Quantum Max Cut on a heptagonal bipyramid

On 9 qubits, hᵢⱼ = (1 − SWAPᵢⱼ)/2 projects on a singlet. Bound the top eigenvalue λ of Σ hᵢⱼ over the 21 edges 1–2, 1–7, 1–8, 1–9, 2–3, 2–8, 2–9, 3–4, 3–8, 3–9, 4–5, 4–8, 4–9, 5–6, 5–8, 5–9, 6–7, 6–8, 6–9, 7–8, 7–9.

Bounds are rounded outwards (lower ones down, upper ones up). Percentages come from the printed bounds, and the share of λ that the matching achieves is rounded down.

Any state's score bounds λ from below. A maximum cut, {1,4,6,8,9} | {2,3,5,7}, misses 1–8, 1–9, 2–3, 4–8, 4–9, 6–8, 6–9, and scores 14/2 as a product state. Singlets on the matching 1–9, 2–8, 3–4, 5–6 leave 1/4 on the other edges, and score 4 + 17/4 = 8.25.

From above, a star of d edges has Σh ≤ (d+1)/2, so the positive parts of 2⟨h⟩ − 1 form a fractional matching. Its dual, yᵢ + yⱼ ≥ 1 with y = 1/2 on every vertex, gives λ ≤ (21 + 4.5)/2 = 12.75.

Squares of Hermitian operators are nonnegative, and expand by h² = h and {hᵢⱼ, hᵢₖ} = (hᵢⱼ + hᵢₖ − hⱼₖ)/2. Images are under the 28 symmetries generated by (2 7)(3 6)(4 5), (8 9) and (1 2 3 4 5 6 7).
  (3 − 2(h₁₂ + h₁₈ + h₂₈))² = 9 − 6(h₁₂ + h₁₈ + h₂₈), weight 1, 14 images
The weighted sum is ≥ 0, with constant 14×9 = 126. Each coefficient of −h should reach 12:
  7 edges like 1–2: 2×6 = 12
  14 edges like 1–8: 2×6 = 12
So λ ≤ 126/12 = 10.5.

Diagonalization certifies 9.55627 ≤ λ ≤ 9.55628. Measured from the lower end, the stars are 33% off and these squares 9.9%. At level k of a hierarchy, a semidefinite program finds the best sum of squares of degree-k polynomials in Paulis or swaps:
  Pauli level 1 (5 moments): λ ≤ 12.7419, 33% off
  swap level 1 (32 moments): λ ≤ 9.8924, 3.5% off
  Pauli level 2 (32 moments): λ ≤ 9.8267, 2.8% off
  swap level 1 plus products of two edges (101 moments, 0.3 s): λ ≤ 9.55628, <0.001% off

Uncertified ⟨h⟩ at swap level 1 (in brackets, one of several top eigenstates, symmetrized), for one edge of each symmetry class: 0.61 (0.51) on 1–2, 0.40 (0.43) on 1–8. The relaxation puts 12.292 on the 36 pairs within {1…9}, where a total spin ≥ 1/2 allows (9 − 1)(9 + 3)/8 = 12. That constraint alone gives 9.8208, closing 21% of the gap.

Total spin 9/2 scores 0. For each lower total spin S, the top eigenvalue, and its bound from swap level 1 with ⟨hS²⟩ = S(S+1)⟨h⟩ imposed:
  S = 7/2, irrep [8,1], dimension 9 − 1 = 8: 4.5; bound 4.501
  S = 5/2, irrep [7,2], dimension 36 − 9 = 27: 8; bound 8.001
  S = 3/2, irrep [6,3], dimension 84 − 36 = 48: x/2 ≈ 8.901, where x³ − 49x² + 798x − 4319 = 0; bound 8.997
  S = 1/2, irrep [5,4], dimension 126 − 84 = 42: 9.556; bound 9.788
Only S = 1/2 has a bound reaching λ.

By the printed squares alone, the matching achieves 8.25/10.5 ≥ 78.5% of λ.